Pairing of 4 active protons in orbits of a spherical Nilsson potential: quasi-spin bounds

Above a frozen core, the model keeps six levels (0p3/2, 0p1/2, 0d5/2, 0d3/2, 1s1/2, 0f7/2) at ε = 0, 1.5, 7.3, 9.7, 9.9, 14.2 MeV, with room for Ω = 2, 1, 3, 2, 1, 4 time-reversed pairs. All 4 protons are paired (seniority 0). With p_j pairs in level j, and S₊ = Σ S_j₊ creating a pair in any state,
H = 3 p₂ + 14.6 p₃ + 19.4 p₄ + 19.8 p₅ + 28.4 p₆ − G S₊S₋, G = 0.5 MeV.
Bound the lowest energy E in this sector.

Bounds are rounded outwards (lower ones down, upper ones up), and the terms that go into them to the safe side. Gaps come from the printed numbers, unless stated otherwise.

The levels are quasi-spins 1, 1/2, 3/2, 1, 1/2, 2, with S_j₊S_j₋ = p_j(Ω_j − p_j + 1). The Fermi sea p = (2, 0, 0, 0, 0, 0) gives E ≤ 0 − 0.5·(2·1) = −1. The total quasi-spin is ≤ 13/2, so its Casimir gives S₊S₋ ≤ 2·12 = 24 and E ≥ 0 − 0.5·24 = −12. The state φ that attains 24 fills each level to 2/13, and has energy (2/13)·219 − 12 ≤ 21.693.

Schur complement. The state φ draws 2 of 13 places without replacement, so its energy variance is (2·11/12)·[5019.48/13 − (219/13)²] ≤ 187.5885. Orthogonal to φ the quasi-spin is ≤ 11/2, so S₊S₋ ≤ 1·11 and H ≥ 0 − 0.5·11 = −5.5. With φ's energy rounded down, the lower root of (21.6923 − E)(−5.5 − E) = 187.5885 gives E ≥ −11.203.

Cooper pairs as bosons. Since p_j ≥ S_j₊S_j₋/Ω_j, Cauchy–Schwarz shows that each pair has at least the energy z, for any z < 0 with G Σ Ω_j/(2ε_j − z) ≤ 1. At z = −1.5193 that sum is 0.5·(2/1.5193 + 1/4.5193 + 3/16.1193 + 2/20.9193 + 1/21.3193 + 4/29.9193) < 1, so E ≥ 2·(−1.5193) ≥ −3.039.

Barta. No off-diagonal element of H is positive, so E is at least the least local energy Hψ/ψ of any ψ > 0. With the amplitude Π x_j^p_j on each placement of the 2 pairs, Hψ/ψ = Σ 2ε_j p_j − G[2 + (Σ p_j/x_j)(Σ (Ω_j − p_j) x_j)]. For x = 1, 0.271, 0.0943, 0.071, 0.0696, 0.0496, the five lowest of the 19 fillings p and the highest are
(0, 1, 1, 0, 0, 0): 17.6 − 0.5·(2 + 14.2945·2.5986) ≥ −1.973
(1, 1, 0, 0, 0, 0): 3 − 0.5·(2 + 4.6901·1.6929) ≥ −1.970
(0, 0, 0, 1, 1, 0): 39.2 − 0.5·(2 + 28.4524·2.8233) ≥ −1.965
(2, 0, 0, 0, 0, 0): 0 − 0.5·(2 + 2·0.9639) ≥ −1.964
(0, 0, 0, 0, 0, 2): 56.8 − 0.5·(2 + 40.3226·2.8647) ≥ −1.957
(1, 0, 0, 0, 0, 1): 28.4 − 0.5·(2 + 21.1613·1.9143) ≥ 7.145
So E ≥ −1.973.

Cauchy–Schwarz. With weights w = 0.58337, 0.16667, 0.10274, 0.05155, 0.02525, 0.07042 of sum 1, S₊S₋ ≤ Σ S_j₊S_j₋/w_j, so H ≥ Σ f_j(p_j) with convex f_j:
f₁ = −(0.5/0.58337) p(3 − p), increments −1.714, 0
f₂ = 3 p − (0.5/0.16667) p(2 − p), increments 6×10⁻⁵
f₃ = 14.6 p − (0.5/0.10274) p(4 − p), increments 4×10⁻⁵, 9.733, 19.467
f₄ = 19.4 p − (0.5/0.05155) p(3 − p), increments 0.001, 19.400
f₅ = 19.8 p − (0.5/0.02525) p(2 − p), increments −0.002
f₆ = 28.4 p − (0.5/0.07042) p(5 − p), increments −0.001, 14.199, 28.400, 42.601
The 2 smallest increments end at −0.002 (next: −0.001) and give p = (1, 0, 0, 0, 1, 0), so E ≥ −1.7142 + 0 + 0 + 0 − 0.002 + 0 ≥ −1.717.

The projected BCS state (S₁₊ + 0.25 S₂₊ + 0.057 S₃₊ + 0.043 S₄₊ + 0.042 S₅₊ + 0.03 S₆₊)²|0⟩/2! has a squared norm of about 1.16, the t² coefficient of (1 + t)² (1 + 0.0625 t) (1 + 0.003249 t)³ (1 + 0.001849 t)² (1 + 0.001764 t) (1 + 0.0009 t)⁴. It has ⟨p⟩ ≈ 1.86, 0.108, 0.0174, 0.00661, 0.00315, 0.00643 and, from unrounded values, Σ 2ε_j⟨p_j⟩ ≤ 0.95259 and ⟨S₊S₋⟩ ≥ 5.21165, so E ≤ 0.95259 − 0.5·5.21165 ≤ −1.6532. Barta's least and greatest local energies Hψ/ψ for a converged ψ > 0 (19 components, 10 ms) give −1.6600 ≤ E ≤ −1.6599, with ⟨p⟩ ≈ 1.86, 0.108, 0.0179, 0.00682, 0.00327, 0.00642. That upper bound is a gain of 0.6599 MeV on the sea, of which this projected state misses 1.0%.

The column G = 0.5 gives the gap from each lower bound above to −1.6599, as a share of that gain. The other two use their own gains, and retuned, unrounded bounds.
method | G = 0.125 | G = 0.5 | G = 2 | time
Casimir | 9379% | 1567% | 141% | <1 ms
Schur | 21198% | 1446% | 55% | <1 ms
bosons | 5.9% | 209% | 27% | 0.2 s
Barta | 74% | 47% | 4.6% | 60 ms
Cauchy–Schwarz | 0.20% | 8.7% | 27% | 70 ms